Forces and potentials from energy bounds for ¹A₁, ³B₂ and ¹B₂ in Li₂H⁵⁺ (equilateral triangle, R = 2 bohr)

Two electrons move in the continuum around fixed nuclei: Li(1), Li(2) and H form an equilateral triangle of side R, where R = 2. In atomic units Ĥ = h₁ + h₂ + 1/r₁₂, with h = −∇²/2 − 3/r_Li(1) − 3/r_Li(2) − 1/r_H. Energies omit the nuclear repulsion, 2·3/2 + 9/2 = 7.5. The point group is C2v, with Li(1) at (0, 1.00, −0.25), Li(2) at (0, −1.00, −0.25) and H at (0, 0, 1.48). In each of the sectors ¹A₁ (totally symmetric), ³B₂ (transforming like y) and ¹B₂, the levels are E₀ ≤ E₁ ≤ …, with each multiplet counted once. What does an enclosure of E₀ prove about the exact state?

Bounds are rounded outwards (lower ones and ρ down, upper ones up), and the factor 2λ + 2c − s is rounded up. Relative widths come from the printed numbers.

Certified lower bounds on the levels of h include −6.623 (1a₁), −6.419 (1b₂), −3.631 (2a₁) and −3.205 (3a₁). Their sums bound the levels of Ĥ, as the repulsion is positive. Bazley's projection, 1/r₁₂ ≥ (Q r₁₂ Q)⁻¹ with Q spanned by the pairs of 20 orbitals, restores part of it:

sector | some low configurations without repulsion | Bazley's E₀ ≥ | Bazley's E₁ ≥
¹A₁ | (1a₁)² −13.246, (1b₂)² −12.838, 1a₁ 2a₁ −10.254 | −12.563 | −11.446
³B₂ | 1a₁ 1b₂ −13.042, 1b₂ 2a₁ −10.050, 1b₂ 3a₁ −9.624 | −12.524 | −9.452
¹B₂ | 1a₁ 1b₂ −13.042, 1b₂ 2a₁ −10.050, 1b₂ 3a₁ −9.624 | −11.492 | −9.406

A normalized ψ of K correlated Gaussians has λ = ⟨Ĥ⟩ and r = (Ĥ − λ)ψ. Even with half its kinetic energy, h is certified to stay above −12.9. So with T the electrons' kinetic energy and any s > 0, Ĥ + c ≥ (T + s)/2 for c = 25.8 + s/2. Given ρ ≤ E₁ and μ ≥ ⟨r|(Ĥ + c)⁻¹|r⟩, the weighted Temple inequality bounds λ − E₀ by ε = μ(ρ + c)/(ρ − λ). Where Bazley's bound on E₀ is closer, ε is the distance to that. The part χ of ψ orthogonal to the exact state lies above ρ and has ⟨χ|Ĥ − E₀|χ⟩ ≤ ε, so ‖χ‖² ≤ b = ε/(ρ − λ) and ⟨χ|T|χ⟩ ≤ τ = 2ε + (2λ + 2c − s)b. By hydrogen's inequality ⟨χ|1/r|χ⟩ ≤ ‖χ‖‖∇χ‖, its 1/r₁₂ is at most √(bτ), and its Σ1/r over both electrons twice that. For an operator A ≥ 0, √⟨A⟩ obeys the triangle inequality, so the exact mean lies between the two values (√⟨ψ|A|ψ⟩ ± √⟨χ|A|χ⟩)², once the larger is divided by 1 − b. Each step is rounded outwards, with μ covering the rounding of λ, and each ± has one more unit in its last digit for the rounding of the root before it.

¹A₁ has ρ = −11.446, s = 5 and c = 28.3. Some smaller bases give:

K | λ | μ | ε | b | τ | √(T in ψ) ± √τ | exact T
16 | −12.5502 | 0.00486 | 0.0128 | 0.0116 | 0.333 | 2.950 ± 0.579 | [5.6, 12.7]
32 | −12.55221 | 0.000567 | 0.00864 | 0.00782 | 0.225 | 2.950 ± 0.476 | [6.1, 11.9]
64 | −12.552425 | 5.01×10⁻⁵ | 0.000764 | 0.000691 | 0.0199 | 2.950 ± 0.143 | [7.8, 9.6]

At K = 128 (9.7 s), λ = −12.5524427 and μ = 4.30×10⁻⁶. Rounding up, ε = 0.0000656, b = 0.0000656/1.1064427 = 5.93×10⁻⁵, τ = 2·0.0000656 + 26.50·5.93×10⁻⁵ = 0.00171 and √(bτ) = 0.000319.

A | mean in ψ | its root ± √(bound in χ) | exact mean | relative width
T | 8.70094 | 2.9497 ± 0.0415 | [8.45, 8.95] | 5.7%
1/r₁₂ | 0.54791 | 0.7402 ± 0.0180 | [0.521, 0.575] | 9.9%
Σ1/r_Li(1) | 3.46361 | 1.8611 ± 0.0254 | [3.36, 3.56] | 5.8%
Σ1/r_H | 1.01965 | 1.0098 ± 0.0254 | [0.96, 1.08] | 12%

³B₂ has ρ = −9.452, s = 5 and c = 28.3. Some smaller bases give:

K | λ | μ | ε | b | τ | √(T in ψ) ± √τ | exact T
16 | −12.51662 | 0.00144 | 0.00738 | 0.00241 | 0.0788 | 3.000 ± 0.282 | [7.3, 10.8]
32 | −12.51715 | 0.000198 | 0.00122 | 0.000399 | 0.0131 | 3.000 ± 0.116 | [8.3, 9.8]
64 | −12.517232 | 1.65×10⁻⁵ | 0.000102 | 3.33×10⁻⁵ | 0.00109 | 3.0000 ± 0.0332 | [8.80, 9.21]

At K = 128 (9.2 s), λ = −12.5172381 and μ = 2.01×10⁻⁶. Rounding up, ε = 0.0000124, b = 0.0000124/3.0652381 = 4.05×10⁻⁶, τ = 2·0.0000124 + 26.57·4.05×10⁻⁶ = 0.000133 and √(bτ) = 2.33×10⁻⁵.

A | mean in ψ | its root ± √(bound in χ) | exact mean | relative width
T | 9.00018 | 3.0000 ± 0.0117 | [8.92, 9.08] | 1.8%
1/r₁₂ | 0.515410 | 0.71792 ± 0.00484 | [0.508, 0.523] | 2.9%
Σ1/r_Li(1) | 3.503042 | 1.87164 ± 0.00684 | [3.477, 3.529] | 1.5%
Σ1/r_H | 1.014582 | 1.00726 ± 0.00684 | [1.000, 1.029] | 2.9%

¹B₂ has ρ = −9.406, s = 5 and c = 28.3. Some smaller bases give:

K | λ | μ | ε | b | τ | √(T in ψ) ± √τ | exact T
32 | −11.33192 | 0.000948 | 0.00931 | 0.00484 | 0.159 | 2.701 ± 0.400 | [5.2, 9.7]
64 | −11.332309 | 9.32×10⁻⁵ | 0.000915 | 0.000476 | 0.0157 | 2.701 ± 0.127 | [6.6, 8.1]
128 | −11.3323420 | 8.94×10⁻⁶ | 0.0000877 | 4.56×10⁻⁵ | 0.00150 | 2.7013 ± 0.0389 | [7.08, 7.51]

At K = 256 (37 s), λ = −11.3323450 and μ = 1.59×10⁻⁶. Rounding up, ε = 0.0000156, b = 0.0000156/1.9263450 = 8.10×10⁻⁶, τ = 2·0.0000156 + 28.94·8.10×10⁻⁶ = 0.000266 and √(bτ) = 4.65×10⁻⁵.

A | mean in ψ | its root ± √(bound in χ) | exact mean | relative width
T | 7.29724 | 2.7013 ± 0.0165 | [7.20, 7.39] | 2.6%
1/r₁₂ | 1.549771 | 1.24490 ± 0.00683 | [1.532, 1.567] | 2.3%
Σ1/r_Li(1) | 3.191156 | 1.78638 ± 0.00966 | [3.156, 3.226] | 2.2%
Σ1/r_H | 1.032419 | 1.01608 ± 0.00966 | [1.012, 1.053] | 4.0%

The total energy E is E₀ ∈ [λ − ε, λ] plus the centres' own 7.5. The virial theorem gives the force on a uniform stretch, −R dE/dR = E + ⟨T⟩:

state | E | E + ⟨T⟩ | dE/dR | the frame tends to
¹A₁ | [−5.0526, −5.0524] | [3.3974, 3.8976] | [−1.95, −1.69] | expand
³B₂ | [−5.0173, −5.0172] | [3.9027, 4.0628] | [−2.032, −1.951] | expand
¹B₂ | [−3.8324, −3.8323] | [3.3676, 3.5577] | [−1.779, −1.683] | expand

The exact means are ordered (with overlapping ones in braces) as follows.
T: ¹B₂ < {¹A₁, ³B₂}
1/r₁₂: {³B₂, ¹A₁} < ¹B₂
Σ1/r_Li(1): ¹B₂ < {¹A₁, ³B₂}
Σ1/r_H: {¹A₁, ³B₂, ¹B₂}